Weighted clusters for the spin-1/2 J–Q model on the pendant-spin sodalite net, J = (1, 1), Q = 1

Spins 1/2 sit on the infinite sodalite net with one extra site hanging from every site. Its 3D cell has twelve sites (A1 to A6, B1 to B6), and A4(0,0,−1) is A4 shifted by (0,0,−1) cells. Each cell's 18 bonds form two symmetry classes:
class 1, J₁ = 1: A1–A2, A1–A3, A1–A4(0,0,−1), A1–A6(0,1,0), A2–A3(−1,0,0), A2–A4, A2–A5(0,1,0), A3–A5(0,0,−1), A3–A6, A4–A5, A4–A6(−1,0,0), A5–A6 (making a connected net)
class 2, J₂ = 1: A1–B1, A2–B2, A3–B4, A4–B3, A5–B5, A6–B6 (to the pendant sites, making dimers)
H = Σ J Sᵢ·Sⱼ − Q Σ R counts each bond once, with Q = 1 and ħ = 1. Each cell has a term R on the rings A1–A2–A5(0,1,0)–A6(0,1,0), A1–A3–A5(0,0,−1)–A4(0,0,−1) and A2–A3(−1,0,0)–A6(−1,0,0)–A4. On a ring 1–2–3–4, R = Π₁₂Π₃₄ + Π₁₄Π₂₃, with the singlet projector Πᵢⱼ = 1/4 − Sᵢ·Sⱼ. Bound the ground-state energy per site, e.

Bounds are rounded outwards (lower ones down, upper ones up). Unless stated otherwise, gaps and percentages come from the printed numbers.

Let c₁, c₂ be the means of ⟨S·S⟩ over each class and r that of ⟨R⟩ over the rings. Then e = c₁ + 0.5 c₂ − 0.25 r. One bond has S·S = −3/4, 1/4 at total spin 0, 1, with levels −0.75, 0.25. R lies between 0 and 3/2. Term by term, e ≥ −(3/2) × 0.75 − (1/4) × 1.5 = −1.5000.

Any state bounds e from above. These repeat a unit along the given cell vectors, perhaps with commuting or disjoint gates on top, so that interval arithmetic can evaluate them on the infinite lattice.
optimized unit | repeated by | e ≤
24 unentangled spins | (1,1,0) (1,0,1) (0,1,1) | −0.5 + 10⁻⁶
one 11-site, one 8-site and five 1-site clusters | (1,1,0) (1,0,1) (0,1,1) | −0.5921
one 11-site, one 8-site and five 1-site clusters joined by four 4-site gates | (1,1,0) (1,0,1) (0,1,1) | −0.6383

For Anderson's cluster bound, spread one cell's total couplings, 12 for c₁, 6 for c₂ and −3 for r, over the matching terms in a cluster, to make an operator W. Averaged over its symmetry copies, ⟨W⟩ = 12e in the ground state, so e ≥ λ/12 for its lowest eigenvalue λ. The weights can be tuned, and other terms added with weights that cancel over equivalent places, since neither changes that average. These are six of 43 clusters tried with tuned weights, each the best trade-off of bound and simplicity in its size range, except III, picked as a weaker contrast:
I, A1 with its five neighbours and one further site: A1, A2, A6(0,1,0), A3, A4(0,0,−1), B1, A5(0,0,−1)
II, A1 with its five neighbours and two further sites: A1, B1, A2, A3, A4(0,0,−1), A6(0,1,0), A5(0,1,0), A5(0,0,−1)
III, a class-1 square with four of its twelve neighbours: A1, A2, A5(0,1,0), A6(0,1,0), B1, B2, B5(0,1,0), B6(0,1,0)
IV, a class-1 bond with its eight neighbours and one further site: A1, A2, A5(0,1,0), A6(0,1,0), B1, B2, A3, A4(0,0,−1), A5(0,0,−1), A4, A3(−1,0,0)
V, a class-1 bond with its eight neighbours and three further sites: A1, A2, A5(0,1,0), A6(0,1,0), B1, B2, A3, A4(0,0,−1), A5(0,0,−1), A4, A3(−1,0,0), A6(−1,0,0), B5(0,1,0)
VI, a class-1 bond with its eight neighbours and six further sites: A1, A2, A5(0,1,0), A6(0,1,0), B1, B2, A3, A4, A3(−1,0,0), A4(0,0,−1), A5(0,0,−1), A6(−1,0,0), A5, A6, A5(−1,0,−1), A6(−1,0,−1)

The table has certified lower bounds on e, with the number of free weights in brackets. The gap is from a row's best bound to the best trial state's energy, relative to 0.6071, that state's depth below the infinite-temperature energy −0.03125.
cluster | sites | bonds by class | equal weights | tuned weights | added pair terms | added four-site terms | gap | seconds
I | 7 | 6+1 | −0.8599 | −0.7297 (2) | −0.7239 (5) | −0.7224 (12) | 14% | 0.1
II | 8 | 8+1 | −0.8596 | −0.7223 (1) | −0.7187 (2) | none free | 13% | 0.3
III | 8 | 4+4 | −0.9175 | none free | none free | none free | 46% | <0.1
IV | 11 | 10+2 | −0.8296 | −0.7203 (8) | −0.7019 (26) | not run | 10% | 1
V | 13 | 12+3 | −0.8412 | −0.7157 (11) | −0.6931 (42) | not run | 9.0% | 8
VI | 16 | 18+2 | −0.8472 | −0.7132 (7) | −0.6960 (25) | not run | 9.5% | 39
On V, tuned weights close 62% of the gap from −0.8412 and added pair terms 11%. The 7 sites of I beat the 8 of III by 0.1951.

Number the sites of V from 1 to 13. Each row's terms share its weight evenly.
for | terms | equal weight | mean in a ground state of that W | tuned weight
c₁ | 1–2 | 1 | −0.190 | 4.03
c₁ | 1–4 | 1 | −0.265 | 0.88
c₁ | 1–7, 1–8 | 2 | −0.366 | 2.91
c₁ | 2–3 | 1 | −0.191 | 2.06
c₁ | 2–10, 2–11 | 2 | −0.377 | 4.8
c₁ | 3–4 | 1 | −0.354 | −0.97
c₁ | 7–9, 8–9 | 2 | −0.498 | −0.88
c₁ | 10–12, 11–12 | 2 | −0.498 | −0.83
c₂ | 1–5 | 2 | −0.372 | 2.29
c₂ | 2–6 | 2 | −0.385 | 3.45
c₂ | 3–13 | 2 | −0.588 | 0.26
r | 1–2–3–4 | −1 | 0.560 | −1.48
r | 1–7–9–8 | −1 | 1.171 | −0.69
r | 2–11–12–10 | −1 | 1.197 | −0.83
Equal weights let c₁ be −0.498 on 10–12 but −0.190 on the equivalent 1–2. Tuning gives these two terms the weights −0.42 and 4.0, and both means become −0.336 in a mixture of the tuned W's lowest states. For total Sᶻ = 1/2, 3/2, 5/2, 7/2, 9/2, W's lowest levels are −8.5907, −8.5907, −8.3774, −8.0614, −7.5825, and no other sector goes below the least of them. With these rounded weights, interval Cholesky factorization proves W ≥ −8.5907, so e ≥ −0.7159. The table's −0.7157 comes from a separate certificate, with the weights tuned to seven decimals.

That optimum still tells apart operators that the lattice makes equivalent. Added terms equalize the sets (a), (b) and (c) in turn, each the best of up to four tried, using 14 of the 31 further free weights.
set | added terms | mean just before its turn | weight
(a) | S·S on 1–12 | −0.165 | 1.17
(a) | S·S on 2–9 | −0.160 | 0.21
(a) | S·S on 3–7, 3–8 | −0.284 | −0.43
(a) | S·S on 3–12 | −0.233 | −0.05
(a) | S·S on 4–9 | −0.275 | −0.34
(a) | S·S on 4–10, 4–11 | −0.297 | −0.56
(b) | S·S on 1–3 | 0.202 | −0.48
(b) | S·S on 1–9 | 0.200 | −1.56
(b) | S·S on 2–4 | 0.202 | −0.14
(b) | S·S on 2–12 | 0.200 | 0.25
(b) | S·S on 7–8 | 0.250 | 1.47
(b) | S·S on 10–11 | 0.250 | 0.46
(c) | S·S on 1–13 | −0.146 | 1.12
(c) | S·S on 3–5 | −0.312 | −0.3
(c) | S·S on 4–6 | −0.313 | −0.33
(c) | S·S on 5–9 | −0.280 | −0.42
(c) | S·S on 6–12 | −0.280 | −0.07
The 14 earlier weights are now 4.19, 2.8, 6, 0.36, 1.92, −0.94, −1.66, −0.67, 4.41, 1.52, 0.07, −1.29, −1.13, −0.58. With this rounding, W ≥ −8.3313, so e ≥ −0.6943, a gain of 0.0216. With unrounded weights, the three steps bring 47%, 27% and 26% of the gain. The table's −0.6931 comes from a separate certificate, with all 42 free weights tuned to seven decimals.

The best lower bound is the table's entry for V with added pair terms, whose certificate isn't printed. So −0.6931 ≤ e ≤ −0.6383, which is 0.1383 to 0.1931 below the unentangled state's −0.5. Diagonalizing 12 sites with periods (1,0,0) (0,1,0) (0,0,1) gives an uncertified −0.5442, which the upper bound rules out for the infinite lattice.
uncertified mean | optimum of cluster V | best trial state | difference × coefficient in e
c₁ | −0.3216 | −0.2982 | 0.0234
c₂ | −0.3680 | −0.3442 | 0.0119
r | 0.7497 | 0.6721 | 0.0194
The last column adds up to 0.0547, which differs from cluster V's gap of 0.0548 owing to rounding.

Retuning cluster V, without added terms, at other values of Q gives these bounds, beside its uncertified means:
Q | e ≥ | c₁ | c₂ | r
0.25 | −0.5784 | −0.31 | −0.45 | 0.67
0.5 | −0.6219 | −0.32 | −0.42 | 0.72
0.75 | −0.6678 | −0.33 | −0.39 | 0.75
1.25 | −0.7651 | −0.34 | −0.35 | 0.80
1.5 | −0.8156 | −0.34 | −0.33 | 0.82
2 | −0.9193 | −0.35 | −0.30 | 0.84
Used as a trial state at another Q, the original ground state has energy e + (−0.25 r)(Q − 1), which can't be below that row's bound. Since e ≤ −0.6383, Q = 2 gives r ≤ (−0.9193 + 0.6383)/(−0.25) ≤ 1.124 and Q = 0.25 gives r ≥ (−0.5784 + 0.6383)/0.1875 ≥ 0.319.